Lower bounds from spin-reflection positivity for 1-vinylnaphthalene in the Pariser–Parr–Pople model

The molecule is C₁₂H₁₀, with the SMILES C=Cc1cccc2ccccc12. Its 12 carbons, numbered in that order, have one π orbital each, and the 13 bonds are 1–2–…–12, 3–12 and 7–12. The Hamiltonian is H = −Σ tᵢⱼhᵢⱼ + U Σ nᵢ↑nᵢ↓ + Σ Vᵢⱼ(nᵢ − 1)(nⱼ − 1), where hᵢⱼ = Σσ (c†ᵢσ cⱼσ + h.c.) hops along a bond. The hopping tᵢⱼ is 2.6 eV on 1–2, 2.2 eV on 2–3, and 2.4 eV on the other bonds, with U = 11.26 eV. The geometry is idealized as flat, with bonds of 1.4 Å, regular rings, radial bonds from the rings and 120° angles in the chains; 1–2–3–12 is trans. The last sum has each pair of atoms once. At r Å apart, Vᵢⱼ is Ohno's form U/√(1 + (Ur/14.4)²) rounded to 0.01 eV, which at the shortest distances gives 7.59 eV at 1.40 Å, 5.25 eV at 2.425 Å and 4.68 eV at 2.80 Å.

E(M) is the lowest energy of this finite lattice model with 12 π electrons and Sᶻ = M, that is, with total spin at least M. We certify these energies and the spin gap.

Bounds are rounded outwards (lower ones down, upper ones up), unless marked ≈. Differences and percentages come from the printed numbers, and errors marked < are rounded up.

Atoms 1, 3, 5, 7, 9 and 11 form one sublattice, against six in the other, and we start from half the difference, M = 0. Exchange particles and holes for the down spins, with a sign on one sublattice. A state becomes a 924×924 matrix W, indexed by the occupations a of six up electrons and b of six down holes. H acts as L(W) = TW + WT + D∘W, where T is the spinless hopping, ∘ multiplies entries, and D(a, b) = ½Σᵢⱼ Vᵢⱼ(aᵢ − bᵢ)(aⱼ − bⱼ) with Vᵢᵢ = 11.26 eV. Moving one electron from atom 1 to 2 costs D = 11.26 − 7.59 = 3.67 eV. The matrix V has no eigenvalue below 1.57 eV, so the cross term −a·Vb is minus a Gram matrix.

Replacing a Hermitian W by |W| can't raise that term and changes no other, so some lowest state has W₀ ⪰ 0 (Lieb). If W ≻ 0 and L(W) ⪰ eW, then E(0) tr(W₀W) = tr(W₀L(W)) ≥ e tr(W₀W). This matrix form of Barta's bound needs only 924×924 factorizations for 853,776 amplitudes. The Hückel levels are ±5.653, ±4.130, ±3.524, ±2.483, ±2.400 and ±1.267 eV. W = 1 has L(W) = 2T, so the lowest six give e ≈ 2×(−19.457) = −38.914 eV. The best determinant found gives −26.66476 eV and a converged Lanczos vector −28.37875 eV. Errors below are measured from the latter, as shares of the correlation energy between the two, 1.71399 eV.

The matrix exp(−βT) is a projected spin-density-wave state, and multiplying its entries by exp(−gD), a Jastrow factor, keeps it positive (β and g are in 1/eV). With tr W² = 1 and δ = 10⁻⁷ added to the diagonal, the largest e and the Rayleigh quotient bracket E(0) (a dash is below −100):

β | g = 0 | g = 0.02 | g = 0.05 | g = 0.07 | g = 0.1
0.3 | [−39, −25.2] | [−31.1, −24.9] | [−30.2, −24.1] | [−30.5, −23.5] | [−31.1, −22.3]
0.5 | [–, −27.1] | [−76, −27.43] | [−31.9, −27.50] | [−29.29, −27.3] | [−30.0, −26.7]
0.7 | [–, −27.0] | [–, −27.66] | [−48, −28.11] | [−31.5, −28.17] | [−30.4, −27.96]
1.5 | [–, −26.6] | [–, −27.3] | [−84, −28.03] | [−67, −28.23] | [−52, −28.24]
3 | [–, −26.5] | [–, −27.3] | [–, −28.00] | [–, −28.21] | [–, −28.22]
10 | [–, −26.5] | [–, −27.3] | [–, −27.99] | [–, −28.21] | [–, −28.22]

The best lower bound here, at β = 0.5 and g = 0.07, errs by 53%, and the best upper bound, at β = 1.5 and g = 0.1, by 8.1%. The latter state's own lower bound is worse than that of W = 1. Lanczos vectors grown from W = 1 needn't be positive, so δ is tuned for their lower bounds.

steps | least eigenvalue of W | δ | E(0) ≥ | error | E(0) ≤ | error
4 | −0.05 | 0.1 | −33.56 | 302% | −21.247 | 416%
8 | −0.01 | 0.1 | −29.72 | 78% | −27.760 | 36%
12 | −0.003 | 0.03 | −31.07 | 157% | −28.359 | 1.2%
16 | −4×10⁻⁴ | 0.003 | −29.59 | 71% | −28.37788 | 0.051%
24 | −10⁻⁵ | 10⁻⁴ | −28.55 | 10% | −28.37875 | <0.0006%

After 81 Lanczos steps, W's eigenvalues begin 0.940, 0.164, 0.154, 0.111 and 0.110, and 14 of the 924 are below 10⁻⁷. With δ = 10⁻⁹ it proves −28.37876 ≤ E(0) ≤ −28.37875 eV, in 6.5 s. Other sectors go the same way.

M | size of W | free electrons | E(M) ≥ | E(M) ≤ | E(M) − E(M − 1)
0 | 924 | −38.914 | −28.3788 | −28.3787 | –
1 | 792 | −36.380 | −26.1073 | −26.1072 | [2.2714, 2.2716]
2 | 495 | −31.580 | −22.4379 | −22.4378 | [3.6693, 3.6695]
3 | 220 | −26.614 | −18.3096 | −18.3095 | [4.1282, 4.1284]
4 | 66 | −19.566 | −13.2765 | −13.2764 | [5.0330, 5.0332]
5 | 12 | −11.306 | −7.5618 | −7.5617 | [5.7146, 5.7148]
6 | 1 | 0.000 | 0.0000 | 0.0000 | [7.5617, 7.5618]

So the ground state is a singlet, and the lowest state of higher spin is 2.2714 to 2.2716 eV above it, against 2.534 eV for free electrons.